Which operators carry a lower bound: 3 electrons in 5 orbitals of LiBe at 2.16 Å

LiBe, with its nuclei 2.16 Å apart along z. We keep 3 electrons in 5 atom-centred combinations of ROHF/cc-pVDZ orbitals of the doublet, and freeze the other 4. They are 1 = s(Li), 2 = s(Be), 3 = sp(Be), 4 = px(Li), 5 = py(Li).

Let a_p and b_p remove an up and a down electron from orbital p, and E_pq = a_p†a_q + b_p†b_q. Then H = Σ h_pq E_pq + ½ Σ (pq|rs) (E_pq E_rs − δ_qr E_ps) is defined by these rounded integrals, with h_pq = h_qp and (pq|rs) = (qp|rs) = (rs|pq). Any others are set to zero. That can drop small repulsion integrals, apart from their mean field, which we add to h. With that and the rounding, this H is only a model of the active space. Energies are in millihartree.
h11 = −529, h22 = −852, h33 = −694, h44 = −462, h55 = −462, h12 = −180, h13 = 13, h23 = −27
(11|11) = 223, (11|22) = 235, (11|33) = 184, (11|44) = 204, (11|55) = 204, (22|22) = 468, (22|33) = 295, (22|44) = 190, (22|55) = 190, (33|33) = 336, (33|44) = 150, (33|55) = 150, (44|44) = 216, (44|55) = 192, (55|55) = 216
(12|12) = 6, (13|13) = 19, (14|14) = 43, (15|15) = 43, (23|23) = 22, (34|34) = 6, (35|35) = 6, (45|45) = 12
(11|12) = 13, (11|13) = −24, (11|23) = −13, (22|12) = 15, (22|13) = −5, (22|23) = −27, (33|12) = 11, (33|13) = 29, (33|23) = 23, (44|12) = 7, (44|13) = −27, (44|23) = −11, (55|12) = 7, (55|13) = −27, (55|23) = −11
(12|13) = −3, (12|23) = −2, (13|23) = 12, (14|34) = −14, (15|35) = −14

E₀ is the lowest energy of this finite-basis H for 3 electrons with total spin 1/2. ⟨H⟩ is linear in the moments γ_pq = ⟨E_pq⟩ and Γ(pq|rs) = ⟨E_pq E_rs⟩ − δ_qr γ_ps, the spin-free one- and two-electron reduced density matrices (RDMs). As H is real, we can take the state to be real, with γ_pq = γ_qp and Γ(pq|rs) = Γ(rs|pq) = Γ(qp|sr). Minimizing ⟨H⟩ over all values of the moments that meet a chosen set of necessary conditions is a semidefinite program, and gives a lower bound (the variational 2-RDM method, or bootstrap).

Our operators are the excitations E_pq, the triplet excitations M_pq = √6 b_p†a_q, the singlet pairs S_pq = b_q a_p + b_p a_q, the triplet pairs T_pq = √6 a_q a_p, the hole pairs S† and T†, and c_p = √2 a_p and c†. The square roots only clear fractions. Averaging a state over all directions of its spin leaves γ and Γ unchanged, so we always do so, for trial states too. Then γ and Γ determine the averages of our operators' products. Normal ordering gives
⟨E_pq†E_rs⟩ = δ_pr γ_qs + Γ(qp|rs)
⟨M_pq†M_rs⟩ = 3δ_pr γ_qs − Γ(qp|rs) − 2Γ(qs|rp)
⟨S_pq†S_rs⟩ = Γ(pr|qs) + Γ(ps|qr)
⟨T_pq†T_rs⟩ = Γ(pr|qs) − Γ(ps|qr)
For holes, add 2δ_pq w_rs + 2δ_rs w_pq − δ_ps w_rq − δ_rq w_ps to each Γ(pq|rs), where w = δ − γ.

The N-representability conditions that we impose are:
- Sum rules, two for the number of electrons and one for the total spin: R = Σ γ_pp − 3, R_pq = Σ_r Γ(pq|rr) − 2γ_pq and V = Σ Γ(pq|qp) are zero.
- Box bounds: 0 ≤ γ_pp ≤ 2, 0 ≤ Γ(pp|qq) ≤ 4, and any other γ is within ±1 and Γ within ±2.
- ⟨A†A⟩ ≥ 0 for each single operator A above.
- The square O†O has ⟨O†O⟩ ≥ 0 for every real combination O of the operators in a chosen basis, so that their moment matrix ⟨A†B⟩ is positive semidefinite. It has a block for each type of operator, and the constant 1 counts as type E. Complete blocks give the P (S, T), Q (S†, T†) and G (E, M) conditions.

This H is small enough to diagonalize, so we do that first. To make a trial state, we take the main kets of the exact lowest state, and optimize and round their amplitudes. This trial state, which we don't normalize, gives an upper bound. In its kets, pq creates the singlet pair a_p†b_q† + a_q†b_p†, pp creates a_p†b_p†, and a lone p creates a_p†.
ψ = 200|22 3⟩ + 182|12 3⟩ + 129|11 3⟩ − 51|22 1⟩ + 29|11 2⟩ − 13|23 1⟩ − 11|44 3⟩ − 11|55 3⟩ − 10|44 2⟩ − 10|55 2⟩ − 5|33 2⟩ − 5|44 1⟩ − 5|55 1⟩
Its energy is U ≈ −1663.115, and its correlation energy, counted from the determinant of its most occupied natural orbitals, is 6.6. The orbitals hold 0.83, 1.19, 0.97, 0.00 and 0.00 electrons, each rounded separately. By the gap we mean U minus the lower bound, and by a gain or loss a rise or fall of the lower bound. We also use E₀ to judge our progress and decide when to stop.

We start with all 111 operators in the basis. The bound is then −1663.696, and the gap is 0.581. Adding the T1 and T2 conditions as well, ⟨O†O + OO†⟩ ≥ 0 for every cubic O, would leave 0.058. The question is which of our operators the bound needs, if we let the gap grow to a limit of about 2.8. Choices are made before rounding, and ties or very near ties are broken arbitrarily. Gains, losses and computed bounds follow from the rounded gaps, so a very small gain or loss shows as zero. Moments, matrix entries, weights and other diagnostics are each rounded from unrounded values, so they can disagree in the last digits, or show as zero when small. Numbers are computed in floating point unless they are called proved. Proved bounds are rounded outwards, and the windows between them come from the printed numbers, as do percentages. By the minimizer we mean the optimal moments, taken near their analytic centre if they aren't unique.

Leaving aside the smallest blocks:
block | operators | gap without it | gap with no other block
E | 26 | 0.831 | 27.30
M | 25 | 1.261 | 59.5
S | 15 | 5.64 | 323
S† | 15 | 3.26 | 436
T | 10 | 0.597 | 1438
T† | 10 | 0.581 | 1423

The dual solution is a certificate: it writes ⟨H⟩ as the bound plus nonnegative terms, such as weighted squares. A term's slack is its value in ψ, so the slacks add up to the gap and show where the bound, or ψ, falls short. In a tight certificate, an operator's square can therefore have a large weight only if the operator nearly annihilates ψ. A certificate's split into squares isn't unique, so squares that we quote in different places can come from different splits.

These are some of the certificate's main squares:
weight | operator | slack
59 | E33 + 0.67 E23 − 0.4 E11 − 0.54 + … | 0.13
43 | M21 + 0.8 M11 − 0.4 M12 − 0.3 M22 + … | 0.14
30 | S11 − 0.95 S22 + 0.39 S23 + 0.32 S12 + … | 0.01
15 | M12 + 0.66 M44 + 0.66 M55 + 0.64 M22 + … | 0.12
13 | S12† + 0.72 S22† + 0.55 S33† + 0.51 S11† + … | 0.07
To see why E33 and the constant go together, note that E33|12 3⟩ = |12 3⟩. So this ket of ψ is annihilated by E33 − 1. Its square averages to 0.028 in ψ, against 1.0 for E33 alone.
The operator M21 + 0.8 M11 puts an electron into the bonding combination of s(Be) and s(Li), φ2 + 0.8φ1 (where φ_p is orbital p), which already holds 1.98 electrons. So its square averages to only 0.034 in ψ, against 0.78 for M21 alone.
The operator S22 − 1.2 S12 takes an electron from the antibonding combination of s(Be) and s(Li), φ2 − 1.2φ1, which holds only 0.04 electrons. So its square averages to only 0.083 in ψ, against 1.3 for S22 alone.

Losses from leaving out sum rules instead: the R_pp → 0.314; the other R_pq → 0.000; the spin rules → 0.046; all but R → 0.708.

We first remove the whole of blocks T, T†, c and c†, which leaves a gap of 0.597. We then try removing each operator in turn, and drop E31, E44, E45, E54, E55, M34, M35, M43, M45, M53, M54, S45, S14†, S15†, S23†, S24†, S25†, S34†, S35† and S45†, which add little. That leaves a gap of 0.603. From here we remove one operator at a time. Removing an operator is like adding an infinite ε to its diagonal entry in the moment matrix. As ε grows, the bound falls at the rate Z, the operator's diagonal entry in the certificate's Gram matrix. But Z shrinks as other operators take over, at first over the range r = −Z/(dZ/dε). So Zr is a rough guide to the loss. It is usually too low, and far too low if the others can't take over fully. One extra solve gives Z and r for every operator, from the interior-point solver's Hessian on the central path at a barrier weight of gap/200. The first time, we try every removal by solving again. After that we try the four with the least Zr, five at random, and those that lost least when last tried. We take the one that loses least, and the tables show it with a random sample of the others that we tried.

Next we remove these, with the gap after each: E42 → 0.607; E52 → 0.609; E22 → 0.612; M44 → 0.631; M55 → 0.633; E43 → 0.663.

With 55 operators left, the gap is 0.663. We try 15 removals, and show 8.
operator | Z | r | Zr | loss
E14 | 8.4 | 0.0092 | 0.077 | 0.183
E34 | 2.3 | 0.011 | 0.025 | 0.080
E35 | 2.3 | 0.010 | 0.023 | 0.081
E41 | 0.081 | 0.42 | 0.034 | 0.060
E53 | 0.035 | 0.55 | 0.019 | 0.029
M15 | 2.0 | 0.011 | 0.022 | 0.039
M25 | 16 | 0.0082 | 0.13 | 0.112
S44† | 0.022 | 2.2 | 0.048 | 0.077
We remove E53, which moves an electron from sp(Be) to py(Li).
The new minimizer has Γ(25|52) = −0.0024 (−0.0008 in ψ; coefficient 0 in ⟨H⟩). For A = E25, B = E15, C = E51 and D = E53,
⟨A†A⟩ = γ55 + Γ(25|52) = 0.00239
⟨A†B⟩ = Γ(15|52) = −0.00051, ⟨B†B⟩ = γ55 + Γ(15|51) = 0.0049
⟨A†C⟩ = Γ(15|25) = −0.0348, ⟨B†C⟩ = Γ(15|15) = −0.027, ⟨C†C⟩ = γ11 + Γ(15|51) = 0.83
⟨A†D⟩ = Γ(25|35) = 0.028, ⟨B†D⟩ = Γ(15|35) = 0.022, ⟨C†D⟩ = γ13 + Γ(15|53) = −0.10, ⟨D†D⟩ = γ33 + Γ(35|53) = 0.97
So O = A + 0.5B + 0.05C − 0.03D has ⟨O†O⟩ = −0.00082, against 0.00013 in ψ.

With 54 operators left, the gap is 0.692. We try 9 removals, and show 8.
operator | Z | r | Zr | loss
E21 | 3.3 | 0.048 | 0.16 | 0.434
M13 | 0.89 | 0.19 | 0.17 | 0.201
M14 | 2.2 | 0.012 | 0.026 | 0.046
M15 | 2.2 | 0.012 | 0.026 | 0.046
M42 | 0.21 | 0.13 | 0.027 | 0.051
M51 | 0.55 | 0.078 | 0.043 | 0.081
M52 | 0.21 | 0.13 | 0.027 | 0.051
S13† | 0.49 | 0.16 | 0.078 | 0.182
We remove M14, which moves an electron from px(Li) to s(Li) and flips its spin.
The new minimizer has Γ(12|44) = 0.004 (0.001 in ψ; coefficient 14 in ⟨H⟩, counting every term with this moment) and Γ(22|44) = 0.0035 (0.0015 in ψ). For A = M24, B = M14, C = M41 and D = M42,
⟨A†A⟩ = 3γ44 − 2Γ(22|44) − Γ(24|42) = 0.0090
⟨A†B⟩ = −2Γ(12|44) − Γ(14|42) = −0.0059, ⟨B†B⟩ = 3γ44 − 2Γ(11|44) − Γ(14|41) = 0.014
⟨A†C⟩ = −3Γ(14|24) = 0.107, ⟨B†C⟩ = −3Γ(14|14) = 0.084, ⟨C†C⟩ = 3γ11 − 2Γ(11|44) − Γ(14|41) = 2.48
⟨A†D⟩ = −3Γ(24|24) = 0.085, ⟨B†D⟩ = −3Γ(14|24) = 0.107, ⟨C†D⟩ = 3γ12 − 2Γ(12|44) − Γ(14|42) = 2.84, ⟨D†D⟩ = 3γ22 − 2Γ(22|44) − Γ(24|42) = 3.58
So O = A + 0.5B − 0.17C + 0.1D has ⟨O†O⟩ = −0.0054, against 0.00059 in ψ.

Next we remove these, with the gap after each: M15 → 0.755; M42 → 0.803; M24 → 0.807; M41 → 0.807; M51 → 0.816; M25 → 0.816; M52 → 0.816.

With 46 operators left, the gap is 0.816. We try 9 removals, and show 5.
operator | Z | r | Zr | loss
E35 | 2.0 | 0.011 | 0.022 | 0.068
E41 | 0.091 | 0.42 | 0.038 | 0.053
M21 | 37 | 0.013 | 0.48 | 0.516
S12 | 14 | 0.016 | 0.22 | 0.903
S44† | 0.035 | 2.4 | 0.084 | 0.134
We remove E41, which moves an electron from s(Li) to px(Li).
The new minimizer has Γ(24|42) = −0.0045 (−0.001 in ψ; coefficient 0 in ⟨H⟩), Γ(14|42) = −0.0021 (−0.0004 in ψ; coefficient 0 in ⟨H⟩), γ11 = 0.83, γ44 = 0.0053, Γ(14|14) = −0.031, Γ(14|24) = −0.041 and Γ(14|41) = 0.000. For O = E24 + 0.5 E14 + 0.07 E41,
⟨O†O⟩ = [γ44 + Γ(24|42)] + 0.25[γ44 + Γ(14|41)] + 0.0049[γ11 + Γ(14|41)] + Γ(14|42) + 0.14Γ(14|24) + 0.07Γ(14|14) = 0.0008 + 0.0013 + 0.0041 − 0.0021 − 0.0057 − 0.0022 = −0.0038, against 0.00092 in ψ.

Next we remove E51, which leaves a gap of 0.906.

With 44 operators left, the gap is 0.906. We try 13 removals, and show 7.
operator | Z | r | Zr | loss
E32 | 0.073 | 0.52 | 0.038 | 0.075
E33 | 52 | 0.055 | 2.9 | 16.46
E35 | 3.7 | 0.016 | 0.059 | 0.157
M32 | 1.2 | 0.078 | 0.094 | 0.190
S14 | 58 | 0.0037 | 0.21 | 4.30
S11† | 8.3 | 0.012 | 0.10 | 0.167
S13† | 0.21 | 0.22 | 0.046 | 0.085
We remove E32, which moves an electron from s(Be) to sp(Be).

With 43 operators left, the gap is 0.981. We try 9 removals, and show 7.
operator | Z | r | Zr | loss
E34 | 3.9 | 0.015 | 0.059 | 0.146
M23 | 0.51 | 0.15 | 0.077 | 0.269
S23 | 15 | 0.066 | 1.0 | 1.824
S24 | 6.9 | 0.016 | 0.11 | 0.328
S13† | 0.15 | 0.18 | 0.027 | 0.036
S33† | 2.0 | 0.26 | 0.52 | 4.96
S44† | 0.049 | 2.7 | 0.13 | 0.207
We remove S13†, which puts a singlet pair into s(Li) and sp(Be). That makes S12† matter more: its loss rises from 3.23 to 4.76.

With 42 operators left, the gap is 1.017. We try 11 removals, and show 7.
operator | Z | r | Zr | loss
E11 | 13 | 0.015 | 0.20 | 0.490
E25 | 10 | 0.018 | 0.18 | 0.344
M21 | 38 | 0.026 | 1.0 | 0.933
M22 | 4.3 | 0.011 | 0.047 | 0.080
M31 | 1.4 | 0.082 | 0.11 | 0.178
S22 | 33 | 0.050 | 1.7 | 1.726
S11† | 14 | 0.025 | 0.35 | 0.648
We remove M22, which flips the spin in s(Be). That makes M11 matter more: its loss rises from 0.847 to 2.57.

With 41 operators left, the gap is 1.097. We try 15 removals, and show 8.
operator | Z | r | Zr | loss
E11 | 11 | 0.0056 | 0.062 | 0.643
E13 | 12 | 0.16 | 1.9 | 14.11
E21 | 1.6 | 0.017 | 0.027 | 0.381
E34 | 5.4 | 0.020 | 0.11 | 0.290
M31 | 0.66 | 0.076 | 0.050 | 0.103
S11† | 19 | 0.044 | 0.84 | 1.009
S22† | 7.3 | 0.048 | 0.35 | 4.18
S55† | 0.062 | 3.3 | 0.20 | 0.357
We remove M31, which moves an electron from s(Li) to sp(Be) and flips its spin.

With 40 operators left, the gap is 1.200. We try 16 removals, and show 9.
operator | Z | r | Zr | loss
E12 | 2.5 | 0.014 | 0.035 | 0.497
E21 | 1.7 | 0.015 | 0.026 | 0.377
E34 | 4.2 | 0.033 | 0.14 | 0.588
M32 | 0.043 | 3.9 | 0.17 | 0.337
S11 | 56 | 0.018 | 1.0 | 41.3
S22 | 33 | 0.56 | 18 | 28.8
S25 | 10 | 0.053 | 0.53 | 0.725
S33 | 4.1 | 0.011 | 0.045 | 4.78
S55† | 0.064 | 3.2 | 0.20 | 0.355
We remove M32, which moves an electron from s(Be) to sp(Be) and flips its spin.
The new minimizer has Γ(12|32) = 0.10 (0.05 in ψ; coefficient −4 in ⟨H⟩) and Γ(11|22) = 0.605 (0.593 in ψ). For A = M21, B = M11 and C = M32,
⟨A†A⟩ = 3γ11 − 2Γ(11|22) − Γ(12|21) = 0.756
⟨A†B⟩ = −3Γ(11|12) = −1.129, ⟨B†B⟩ = 3γ11 − 3Γ(11|11) = 1.713
⟨A†C⟩ = −3Γ(12|32) = −0.29, ⟨B†C⟩ = −Γ(11|23) − 2Γ(12|31) = 0.08, ⟨C†C⟩ = 3γ22 − 2Γ(22|33) − Γ(23|32) = 1.80
So O = A + 0.65B + 0.1C has ⟨O†O⟩ = −0.018, against 0.026 in ψ.

With 39 operators left, the gap is 1.537. We try 11 removals, and show 8.
operator | Z | r | Zr | loss
E11 | 15 | 0.0023 | 0.035 | 4.15
E12 | 3.5 | 0.011 | 0.039 | 0.258
E21 | 2.4 | 0.014 | 0.034 | 0.384
E24 | 12 | 0.046 | 0.55 | 1.175
M23 | 0.47 | 0.15 | 0.071 | 0.521
S24 | 11 | 0.088 | 1.0 | 1.175
S35 | 23 | 0.062 | 1.4 | 9.69
S55† | 0.054 | 3.2 | 0.17 | 0.315
We remove E12, which moves an electron from s(Be) to s(Li). That makes the constant matter more: its loss rises from 14.01 to 19.32.
The new minimizer has Γ(11|23) = 0.20 (0.14 in ψ; coefficient −26 in ⟨H⟩). For A = E23, B = E11, C = E13 and D = E12,
⟨A†A⟩ = γ33 + Γ(23|32) = 0.4759
⟨A†B⟩ = Γ(11|23) = 0.1965, ⟨B†B⟩ = γ11 + Γ(11|11) = 1.0924
⟨A†C⟩ = Γ(13|32) = −0.4653, ⟨B†C⟩ = γ13 + Γ(11|13) = −0.1243, ⟨C†C⟩ = γ33 + Γ(13|31) = 0.4771
⟨A†D⟩ = Γ(12|32) = 0.0743, ⟨B†D⟩ = γ12 + Γ(11|12) = 1.3248, ⟨C†D⟩ = γ23 + Γ(12|31) = −0.0199, ⟨D†D⟩ = γ22 + Γ(12|21) = 1.705
So O = A − 0.8B + 0.8C + 0.6D has ⟨O†O⟩ = −0.0073, against 0.026 in ψ.

Next we remove S44†, which leaves a gap of 2.079.

With 37 operators left, the gap is 2.079. We try 9 removals, and show 8.
operator | Z | r | Zr | loss
E34 | 1.9 | 0.053 | 0.10 | 0.757
E35 | 2.0 | 0.044 | 0.088 | 0.757
M13 | 1.6 | 2.3 | 3.7 | 5.89
M23 | 0.41 | 0.18 | 0.074 | 0.432
M33 | 0.13 | 2.0 | 0.26 | 0.403
S35 | 30 | 0.065 | 2.0 | 20.79
S55 | 56 | 0.36 | 20 | 129.4
S55† | 0.048 | 2.9 | 0.14 | 0.246
We remove S55†, which puts a singlet pair into py(Li).
The new minimizer has γ11 = 0.835 (0.826 in ψ) and Γ(13|23) = −0.014 (−0.002 in ψ; coefficient 24 in ⟨H⟩). For A = S12†, B = S11†, C = S33† and D = S55†,
⟨A†A⟩ = 2 − γ11 − γ22 + Γ(11|22) + Γ(12|21) = 1.0995
⟨A†B⟩ = −2γ12 + 2Γ(11|12) = −1.1312, ⟨B†B⟩ = 4 − 4γ11 + 2Γ(11|11) = 1.1839
⟨A†C⟩ = 2Γ(13|23) = −0.0279, ⟨B†C⟩ = 2Γ(13|13) = −0.0235, ⟨C†C⟩ = 4 − 4γ33 + 2Γ(33|33) = 0.169
⟨A†D⟩ = 2Γ(15|25) = −0.123, ⟨B†D⟩ = 2Γ(15|15) = −0.090, ⟨C†D⟩ = 2Γ(35|35) = 0.01, ⟨D†D⟩ = 4 − 4γ55 + 2Γ(55|55) = 3.98
So O = A + 0.96B + 0.3C + 0.05D has ⟨O†O⟩ = −0.0071, against 0.020 in ψ.

With 36 operators left, the gap is 2.325. We try 10 removals, and show 7.
operator | Z | r | Zr | loss
E24 | 20 | 0.14 | 2.8 | 10.82
E33 | 41 | 0.17 | 7.0 | 29.5
E34 | 1.9 | 0.050 | 0.10 | 0.67
M23 | 0.47 | 0.17 | 0.080 | 0.396
M33 | 0.12 | 2.0 | 0.24 | 0.383
S15 | 84 | 0.059 | 5.0 | 32.0
S33 | 10 | 0.015 | 0.15 | 28.9
We remove M33, which flips the spin in sp(Be).
The new minimizer has Γ(11|22) = 0.619 (0.593 in ψ). For A = M21, B = M11 and C = M33,
⟨A†A⟩ = 3γ11 − 2Γ(11|22) − Γ(12|21) = 0.7584
⟨A†B⟩ = −3Γ(11|12) = −1.1390, ⟨B†B⟩ = 3γ11 − 3Γ(11|11) = 1.718
⟨A†C⟩ = −Γ(12|33) − 2Γ(13|32) = 0.036, ⟨B†C⟩ = −Γ(11|33) − 2Γ(13|31) = 0.219, ⟨C†C⟩ = 3γ33 − 3Γ(33|33) = 2.88
So O = A + 0.7B − 0.06C has ⟨O†O⟩ = −0.0067, against 0.0087 in ψ.

Every removal that we try now would take the gap past our limit, so we stop. A check of all the removals shows that the cheapest, of M23, would raise it to 3.06. We end with these 35 operators, for which the bound is −1665.823 and the gap is 2.708:
Block E: 1, E11, E13, E14, E15, E21, E23, E24, E25, E33, E34, E35
Block M: M11, M12, M13, M21, M23
Block S: all but S45
Block S†: S11†, S12†, S22†, S33†

Losses don't add. Two operators that can stand in for each other lose more together than the sum, and two that need each other lose less. We try a random 40 of the 397 pairs that share an orbital or a block. These are the three that lose most relative to the sum, the two that lose least, and three more at random:
A | B | without A | without B | without both
E11 | E13 | 4.36 | 48.1 | 52.6
E11 | S12 | 4.36 | 15.93 | 53.0
E14 | E21 | 10.60 | 2.14 | 43.0
E24 | E25 | 11.78 | 11.78 | 11.78
E24 | S23 | 11.78 | 40.6 | 71.5
S11 | S55 | 202.6 | 176.8 | 293.8
S33 | S33† | 29.2 | 11.35 | 154.8
S34 | S55 | 23.66 | 176.8 | 200.7

For a proof in whole numbers, we take the conditions that we chose, and leave out operators or split blocks wherever that loses little. We then search for whole numbers near their sum-of-squares certificate for 20⟨H⟩, by lattice reduction and simulated annealing, having found nothing good enough for 10⟨H⟩. Each Gram matrix Z below is given by its lower triangle. It is positive semidefinite, since in Gaussian elimination every pivot is positive, and so Σ Z_AB ⟨A†B⟩ ≥ 0.

1: 1041
E33: −811 884
E23: −494 754 786
E13: −286 532 600 471
E11: −110 −78 −188 −171 118
E21: −135 −30 −134 −129 102 90
Pivots: 1041, 252, 11, 1.2, 0.08, 0.01

E14: 519
E24: 476 458
E34: 106 96 51
Pivots: 519, 21, 29

E15: 503
E25: 476 454
E35: 106 96 83
Pivots: 503, 3.6, 55

M11: 616
M12: −439 369
M21: 249 −90 237
M13: 141 −98 61 34
M23: 14 12 40 6 11
Pivots: 616, 56, 0.12, 1.5, 0.005

S11: 1463
S44: 215 1184
S55: 215 60 1181
S12: −702 0 0 915
S13: 134 −140 −140 −130 597
S22: −232 0 0 −427 −2 568
S23: 126 0 0 134 −354 −208 319
S33: 27 30 30 −18 101 9 −85 223
Pivots: 1463, 1152, 1149, 560, 539, 0.20, 0.61, 16

S14: 1767
S34: −386 723
S24: −476 −96 196
Pivots: 1767, 639, 5.2

S15: 1794
S35: −386 691
S25: −476 −96 200
Pivots: 1794, 608, 8.9

S12†: 375
S22†: 269 206
S11†: 188 127 99
S33†: 138 101 68 54
Pivots: 375, 13, 0.01, 2.9

Single squares, with |O|² = O†O: 894|S45|² + 783|T15|² + 772|T14|²
Sum rules: −10030 R + 1163 R11 + 1232 R12 − 308 R13 + 3459 R22 − 248 R23 + 2144 R33 + 119 R44 + 125 R55 − 327 V
Subtract the averages of all these from 20⟨H⟩. For example, these coefficients of 20⟨H⟩ split as follows:
γ12: −7200 = −270 (E) − 2634 (M) − 1828 (S†) − 2464 (sum rules) − 4 (remainder)
Γ(12|22): 600 = −1708 (S) + 1076 (S†) + 1232 (sum rules)
Γ(12|33): 440 = −60 (E) − 24 (M) − 708 (S) + 1232 (sum rules)
Γ(13|32): 480 = 1200 (E) − 12 (M) − 708 (S)
Γ(23|32): 440 = 786 (E) − 11 (M) + 319 (S) − 654 (sum rules)
The remainder is −33317 − 4γ12 + 259Γ(11|44) + 215Γ(11|55) + 26Γ(22|44) + 16Γ(22|55) + 105Γ(33|33) + 14Γ(33|44) + 40Γ(33|55) + 2702Γ(44|55), which by the box bounds is at least −33321.
So E₀ ≥ −33321/20. The computed bound was −1665.823, so this shorter proof gives up 0.227.

With the trial state, we have proved −1666.050 ≤ E₀ ≤ −1663.115, a window of 2.935, or 44% of ψ's correlation energy. Our earlier diagonalization gave E₀ ≈ −1663.152, so the lower bound is off by 2.898 and the upper by 0.037.